Weighted clusters for the spin-1 Heisenberg model with single-ion anisotropy on the Union Jack lattice, J = (1, 0.2), Δ = 1, D = 2

Spins 1 sit on the infinite Union Jack lattice (the dual of the tiling 4.8²). Its 2D cell has two sites (A, B), and A(1,0) is A shifted by (1,0) cells. Each cell's six bonds form two symmetry classes:
class 1, J₁ = 1: A–A(1,0), A–A(0,1) (making a connected net)
class 2, J₂ = 0.2: A–B, A–B(1,0), A–B(0,−1), A–B(1,−1) (making a connected net)
H = Σ J (SˣᵢSˣⱼ + SʸᵢSʸⱼ + Δ SᶻᵢSᶻⱼ) + D Σ (Sᶻᵢ)² counts each bond once, with Δ = 1, D = 2 and ħ = 1. Bound the ground-state energy per site, e.

Bounds are rounded outwards (lower ones down, upper ones up). Unless stated otherwise, gaps and percentages come from the printed numbers.

Let t₁, t₂ be the means of ⟨SˣSˣ + SʸSʸ⟩ over each class, z₁, z₂ those of ⟨SᶻSᶻ⟩ over each class and q(A), q(B) those of ⟨(Sᶻ)²⟩ over each letter's sites. Then e = t₁ + 0.4 t₂ + z₁ + 0.4 z₂ + q(A) + q(B). One bond splits by its total Sᶻ, with levels −2, 1, −1, −1, 1, 1 in class 1; −0.4, 0.2, −0.2, −0.2, 0.2, 0.2 in class 2. (Sᶻ)² is 0 or 1. Term by term, e ≥ −2 − 2 × 0.4 = −2.8000.

Any state bounds e from above. These repeat a unit along the given cell vectors, perhaps with commuting or disjoint gates on top, so that interval arithmetic can evaluate them on the infinite lattice.
optimized unit | repeated by | e ≤
four unentangled spins | (1,1) (1,−1) | −0.5625 + 10⁻⁶
one 10-site and ten 1-site clusters | (3,−1) (1,3) | −0.6389
one 10-site and ten 1-site clusters joined by four 3-site gates | (3,−1) (1,3) | −0.6714

For Anderson's cluster bound, spread one cell's total couplings, 2 for t₁, 0.8 for t₂, 2 for z₁, 0.8 for z₂, 2 for q(A) and 2 for q(B), over the matching terms in a cluster, to make an operator W. Averaged over its symmetry copies, ⟨W⟩ = 2e in the ground state, so e ≥ λ/2 for its lowest eigenvalue λ. The weights can be tuned, and other terms added with weights that cancel over equivalent places, since neither changes that average. These are five of 28 clusters tried with tuned weights, each the best trade-off of bound and simplicity in its size range, except IV, picked as a weaker contrast:
I, B with three of its four neighbours: B, A(−1,1), A(−1,0), A(0,1)
II, B with its four neighbours: B, A, A(−1,0), A(0,1), A(−1,1)
III, a class-2 bond with five of its eight neighbours: A, B, A(−1,1), A(−1,0), A(0,1), A(1,0), A(0,−1)
IV, A with six of its eight neighbours: A, B, B(0,−1), A(0,1), A(0,−1), B(1,0), B(1,−1)
V, a class-2 bond with six of its eight neighbours and one further site: A, B, A(−1,1), B(1,−1), A(1,−1), A(−1,0), A(0,1), A(1,0), A(0,−1)

The table has certified lower bounds on e, with the number of free weights in brackets. The gap is from a row's best bound to the best trial state's energy, relative to 2.0047, that state's depth below the infinite-temperature energy 4/3.
cluster | sites | bonds by class | equal weights | tuned weights | added pair terms | added three-site terms | gap | seconds
I | 4 | 2+3 | −1.0938 | −1.0087 (3) | −1.0084 (4) | −1.0066 (6) | 17% | 0.2
II | 5 | 4+4 | −0.9534 | none free | none free | none free | 14% | 0.2
III | 7 | 6+4 | −0.8671 | −0.7927 (11) | −0.7725 (24) | −0.7723 (82) | 5.0% | 7
IV | 7 | 2+8 | −1.0693 | −1.0051 (3) | −1.0050 (7) | −1.0048 (21) | 17% | 3
V | 9 | 8+8 | −0.8501 | −0.7828 (8) | −0.7615 (17) | not run | 4.5% | 10
On V, tuned weights close 38% of the gap from −0.8501 and added pair terms 12%. The 5 sites of II beat the 7 of IV by 0.0514.

Number the sites of V from 1 to 9. Each row's terms share its weight evenly.
for | terms | equal weight | mean in a ground state of that W | tuned weight
t₁ | 1–6, 1–7, 1–8, 1–9 | 1 | −1.011 | 1.9
t₁ | 3–6, 3–7, 5–8, 5–9 | 1 | −1.131 | 0.1
t₂ | 1–2, 1–4 | 0.2 | −0.025 | 0.3
t₂ | 2–3, 4–5 | 0.2 | −0.011 | 0.11
t₂ | 2–6, 2–7, 4–8, 4–9 | 0.4 | −0.055 | 0.39
z₁ | 1–6, 1–7, 1–8, 1–9 | 1 | −0.138 | 1.66
z₁ | 3–6, 3–7, 5–8, 5–9 | 1 | −0.200 | 0.34
z₂ | 1–2, 1–4 | 0.2 | 0.000 | 1.25
z₂ | 2–3, 4–5 | 0.2 | −0.0001 | −0.45
z₂ | 2–6, 2–7, 4–8, 4–9 | 0.4 | −0.001 | 0
q(A) | 1 | 2/7 | 0.469 | 1.33
q(A) | 3, 5 | 4/7 | 0.408 | 0.03
q(A) | 6, 7, 8, 9 | 8/7 | 0.379 | 0.64
q(B) | 2, 4 | 2 | 0.004 | 2
Equal weights let t₁ be −1.131 on 3–6 but −1.011 on the equivalent 1–6. Tuning gives these two terms the weights 0.025 and 0.48, and both means become −1.051 in a mixture of the tuned W's lowest states. For total Sᶻ = 0, 1, 2, 3, 4, W's lowest levels are −1.5654, −1.5496, −1.4850, −1.3117, −1.0050, and no other sector goes below the least of them. With these rounded weights, interval Cholesky factorization proves W ≥ −1.5655, so e ≥ −0.7828.

That optimum still tells apart operators that the lattice makes equivalent. Added terms equalize the sets (a), (b) and (c) in turn, each the best of up to four tried, using six of the nine further free weights.
set | added terms | mean just before its turn | weight
(a) | Sᶻ₁Sᶻ₅, Sᶻ₁Sᶻ₃ | 0.025 | 0.621
(a) | Sᶻ₆Sᶻ₇, Sᶻ₈Sᶻ₉ | −0.042 | 0.209
(a) | Sᶻ₆Sᶻ₉, Sᶻ₇Sᶻ₈ | −0.047 | −0.83
(b) | SˣSˣ + SʸSʸ on 1–3, 1–5 | 0.894 | −0.147
(b) | SˣSˣ + SʸSʸ on 6–7, 8–9 | 0.955 | 0.529
(b) | SˣSˣ + SʸSʸ on 6–9, 7–8 | 0.944 | −0.382
(c) | (Sᶻ₁)²(Sᶻ₅)², (Sᶻ₁)²(Sᶻ₃)² | 0.152 | −0.043
(c) | (Sᶻ₆)²(Sᶻ₇)², (Sᶻ₈)²(Sᶻ₉)² | 0.151 | −0.082
(c) | (Sᶻ₆)²(Sᶻ₉)², (Sᶻ₇)²(Sᶻ₈)² | 0.158 | 0.125
The 14 earlier weights are now 2.073, −0.073, 0.32, 0.087, 0.393, 1.746, 0.254, 1.308, −0.307, −0.201, 1.551, 0.051, 0.398, 2. With this rounding, W ≥ −1.5240, so e ≥ −0.7620, a gain of 0.0208. With unrounded weights, the three steps bring 86%, 13% and 1% of the gain. The table's −0.7615 comes from a separate certificate, with all 17 free weights tuned to seven decimals.

The best lower bound is the table's entry for V with added pair terms, whose certificate isn't printed. So −0.7615 ≤ e ≤ −0.6714, which is 0.1089 to 0.1990 below the unentangled state's −0.5625. Diagonalizing 10 sites with periods (2,−1) (1,2) gives an uncertified −0.2340, which the upper bound rules out for the infinite lattice.
uncertified mean | optimum of cluster V | best trial state | difference × coefficient in e
t₁ | −1.0363 | −0.9858 | 0.0505
t₂ | −0.0414 | −0.0030 | 0.0154
z₁ | −0.1014 | −0.0820 | 0.0194
z₂ | −0.0005 | 0.0000 | 0.0002
q(A) | 0.3893 | 0.3974 | 0.0081
q(B) | 0.0038 | 0.0002 | −0.0036
The last column adds up to 0.0900, which differs from cluster V's gap of 0.0901 owing to rounding.

Retuning cluster III, without added terms, at other values of D gives these bounds, beside some of its uncertified means:
D | e ≥ | q(A) | q(B)
0.5 | −1.1306 | 0.50 | 0.03
1 | −1.0073 | 0.46 | 0.01
1.5 | −0.8953 | 0.42 | 0.01
2.5 | −0.6992 | 0.35 | 0.005
3 | −0.6148 | 0.32 | 0.004
4 | −0.4734 | 0.24 | 0.004
Used as a trial state at another D, the original ground state has energy e + (0.5 q(A) + 0.5 q(B))(D − 2), which can't be below that row's bound. Since e ≤ −0.6714, D = 4 gives 0.5 q(A) + 0.5 q(B) ≥ (−0.4734 + 0.6714)/2 ≥ 0.099 and D = 0.5 gives 0.5 q(A) + 0.5 q(B) ≤ (−1.1306 + 0.6714)/(−1.5) ≤ 0.307.